Band minimum with Rashba spin–orbit coupling, in a square lattice with plane group p4gm

A spin-½ particle in the infinite plane has H = p² + 1.5 p₁σy − 1.5 p₂σx + V, where p₁ and p₂ are the components of −i∇ along ∇x and across it (on the side of ∇y), and

V = 0.8 C₁ + 0.4 C₂ − 0.3 C₃
C₁ = cos x cos y
C₂ = cos 2x + cos 2y
C₃ = sin 3x sin 2y − sin 2x sin 3y

Lengths are in units of a/2π and energies of (2πħ/a)²/2m, for a square of side a. Reciprocal vectors G = (h, j) have integer entries, and |G|² = h² + j². Bound its least energy E₁ over all Bloch vectors.

Bounds are rounded outwards (lower ones down, upper ones up), and squared distances are rounded up. Percentages come from the printed numbers.

Term by term V ≥ −(0.8×1 + 0.4×2 + 0.3×2) = −2.2, and subdividing the cell proves V ≥ v = −0.964. First bound E₀, the least energy of p² + V, whose eigenfunction is positive and so fully symmetric.

function | t = p² | mean square
f₁ = 1 | 0 | 1
f₂ = cos x cos y | 2 | 1/4
f₃ = cos 2x + cos 2y | 4 | 1
f₄ = sin 2x sin y − sin x sin 2y | 5 | 1/2
f₅ = cos 2x cos 2y | 8 | 1/4
f₆ = cos 3x cos y + cos x cos 3y | 10 | 1/2
f₇ = sin 3x sin 2y − sin 2x sin 3y | 13 | 1/2
f₈ = sin 4x sin y − sin x sin 4y | 17 | 1/2
f₉ = sin 4x sin 3y − sin 3x sin 4y | 25 | 1/2

C₁f₁ = f₂
C₂f₁ = f₃
C₃f₁ = f₇
Vf₁ = 0.8 f₂ + 0.4 f₃ − 0.3 f₇
C₁f₂ = (1/4) f₁ + (1/4) f₃ + (1/4) f₅
C₂f₂ = f₂ + (1/2) f₆
C₃f₂ = (1/4) f₄ − (1/4) f₇ + (1/4) f₈ + (1/4) f₉
Vf₂ = 0.2 f₁ + 0.4 f₂ + 0.2 f₃ − 0.075 f₄ + 0.2 f₅ + 0.2 f₆ + 0.075 f₇ − 0.075 f₈ − 0.075 f₉

Orthogonal to f₁ and f₂, p² + V ≥ t + v ≥ 4 − 0.964 = 3.036. So E = −0.106 is a lower bound if the Schur complement of p² + V − E on f₁ and f₂ is nonnegative. Each other function lowers that by at most the product of its couplings over t + v − E, which leaves [[a, b], [b, c]], with
a = 0.106 − 0.16/3.142 − 0.045/12.142 ≥ 0.0513
c = 0.6265 − 0.04/3.142 − 0.0028125/4.142 − 0.01/7.142 − 0.02/9.142 − 0.0028125/12.142 − 0.0028125/16.142 − 0.0028125/24.142 ≥ 0.6089
|b| = |0.2 − 0.08/3.142 + 0.01125/12.142| ≤ 0.1755
As a > 0 and ac ≥ b², E₀ ≥ −0.106. From above, f₁ + u f₂ has energy (0.4 u + 0.6 u²)/(1 + 0.25 u²), and u = −0.32 gives E₀ ≤ −0.064. More functions give −0.0971 ≤ E₀ ≤ −0.0970.

Without V the least energy is min [p² − 1.5 |p|] = −0.5625, so E₁ ≥ −1.527. Multiplying the minimizing spinor plane wave by that eigenfunction gives E₁ ≤ E₀ − 0.5625 ≤ −0.659. Completing squares, H = (p₁ + 0.75σy)² + (p₂ − 0.75σx)² − 1.125 + V. A gauge field, even a matrix one, can't bring the kinetic energy below that of the spinor's modulus, so this diamagnetic inequality gives E₁ ≥ E₀ − 1.125 ≥ −1.223. Or give a share s of p² to the spin terms and the rest to V, and add the two parts' least energies. These rows include the best of s = 0.1, 0.2, …, 0.9:

s | spin part ≥ | lattice part ≥ | E₁ ≥
0.6 | −0.938 | −0.183 | −1.121
0.8 | −0.704 | −0.267 | −0.971

V's symmetries, with the spin turned to match, and time reversal leave 1/8 of the zone, a triangle with corners Γ = (0, 0), X = (1/2, 0) and M = (1/2, 1/2). Keep 138 spinor waves, and use H ≥ p² − 1.5 |p| − 0.964 on the rest, with |p| ≥ |G| − max |k|, in a Schur complement at energy 0.5, to get a lower matrix. Cut the domain into cells, and let μ be the lower matrix's least eigenvalue at k, which is at most the lowest band there. For any point c, μ − |k − c|² is concave in k, so its least value at the corners bounds the whole cell. With rounded entries, eight triangles give E₁ ≥ −0.767:

corners | μ there | c | squared distance to c | least difference
Γ, (1/4, 0), (1/8, 1/8) | −0.733, −0.757, −0.760 | (0.17, 0.06) | 0.033, 0.010, 0.007 | −0.767
(1/8, 1/8), (1/4, 0), (1/4, 1/8) | −0.760, −0.757, −0.759 | (0.18, 0.07) | 0.007, 0.010, 0.008 | −0.767
(1/8, 1/8), (1/4, 1/8), (1/4, 1/4) | −0.760, −0.759, −0.756 | (0.18, 0.18) | 0.007, 0.008, 0.010 | −0.767
(1/4, 0), (3/8, 1/8), (1/4, 1/8) | −0.757, −0.739, −0.759 | (0.25, 0.07) | 0.005, 0.019, 0.004 | −0.763
(1/4, 0), X, (3/8, 1/8) | −0.757, −0.694, −0.739 | (0.28, 0.03) | 0.002, 0.050, 0.019 | −0.759
(1/4, 1/8), (3/8, 1/8), (1/4, 1/4) | −0.759, −0.739, −0.756 | (0.25, 0.18) | 0.004, 0.019, 0.005 | −0.763
(1/4, 1/4), X, (1/2, 1/4) | −0.756, −0.694, −0.706 | (0.31, 0.19) | 0.008, 0.073, 0.040 | −0.767
(1/4, 1/4), (1/2, 1/4), M | −0.756, −0.706, −0.693 | (0.31, 0.31) | 0.008, 0.040, 0.073 | −0.766

Ritz's value at (11/64, 11/64), found by the bisection below, gives E₁ ≤ −0.76130. The slack is the distance to the best upper bound, as a share of E₀ − E₁ ≈ 0.664. Now bisect the worst cell repeatedly, each half keeping its parent's bound if that is better. Here the corner values and distances aren't rounded.

method | E₁ ≥ | slack | time
diamagnetic | −1.223 | 70% | –
sharing, s = 0.8 | −0.971 | 32% | –
one triangle | −0.839 | 12% | 14 ms
eight triangles | −0.7662 | 0.74% | 0.2 s
30 triangles | −0.76143 | 0.020% | 0.6 s

So −0.76143 ≤ E₁ ≤ −0.76130. At Γ the band is at least −0.733, so the minimum isn't there. The spin terms gain between 1.18 and 1.19 times what they do without V. At other couplings:

spin–orbit terms times | E₀ − E₁ | without V | a near-best k
0.5 | [0.151, 0.152] | 0.141 | (0.38, 0)
1 | [0.664, 0.665] | 0.563 | (0.17, 0.17)
1.5 | [1.407, 1.408] | 1.266 | (0.11, 0.11)